Diamagnetism and the Landau bound combined

A particle in the plane has H = Π² + V, where Π = p − A and ħ = 2m = 1. The field curl A is B = 9r/2 + 8, and V = 2r⁴ − 3r². Enclose its lowest energy E₀ over all angular momenta.

Bounds are rounded outwards (lower ones down, upper ones up). Gaps and percentages come from the rounded numbers as printed.

As [Π₁, Π₂] = iB, Π² − B is a square. By the diamagnetic inequality also Π² ≥ div W − W² for any radial field W, with div W = W′ + W/r. Mixing them in shares θ and 1 − θ gives H ≥ U = V + θB + (1 − θ)(div W − W²).

θ = 1 has U = 2r⁴ − 3r² + 9r/2 + 8, and
  U − 8 = 2r⁴ − 3r² + 9r/2 = r(r − 1)²(2r + 4) + 3r² + r/2 ≥ 0
so E₀ ≥ 8.

θ = 0 with W = r² + 1/3 has
  U = 2r⁴ − 3r² + (−r⁴ − 2r²/3 + 3r − 1/9 + 1/(3r)) = r⁴ − 11r²/3 + 3r − 1/9 + 1/(3r)
  r(U − 1/3) = r⁵ − 11r³/3 + 3r² − 4r/9 + 1/3 = (4/27)(r − 3/2)² + r³(r − 1)² + 2r²(r − 7/6)² + 7r²/54 ≥ 0
so E₀ ≥ 1/3 > 0.333.

θ = 9/10 with W = 4r + 1/2 has
  U = 2r⁴ − 3r² + (9/10)(9r/2 + 8) + (1/10)(−16r² − 4r + 31/4 + 1/(2r)) = 2r⁴ − 23r²/5 + 73r/20 + 319/40 + 1/(20r)
  r(U − 87/10) = 2r⁵ − 23r³/5 + 73r²/20 − 29r/40 + 1/20 = (r − 4/5)²[(45/16)(r − 1/6)² + 2r³ + 31r²/80] + 71r³/400 + 191r²/8000 ≥ 0
so E₀ ≥ 87/10 = 8.7.

Upper bound. Take A azimuthal, of size 3r²/2 + 4r. Radial states see the potential 17r⁴/4 + 12r³ + 13r². The state ψ = e^(−a²r²/2) has ⟨rⁿ⁺²⟩/⟨rⁿ⟩ = (n + 2)/(2a²) and ⟨r⟩ = √π/(2a), and kinetic energy a². So ⟨H⟩ = a² + 17/(2a⁴) + 9√π/a³ + 13/a², which has a minimum near a = 2.28, and a = 7/3 gives E₀ ≤ 49/9 + 1377/4802 + 243√π/343 + 117/49 < 9.375.

So 8.700 ≤ E₀ ≤ 9.375, a gap of 6.9% of ⟨Π²⟩ (9.78). Numerically (uncertified) E₀ ≈ 9.3448. On the same scale the lower bounds 8.000, 0.333 and 8.700 miss it by 14%, 92% and 6.6%, and the upper by 0.31%.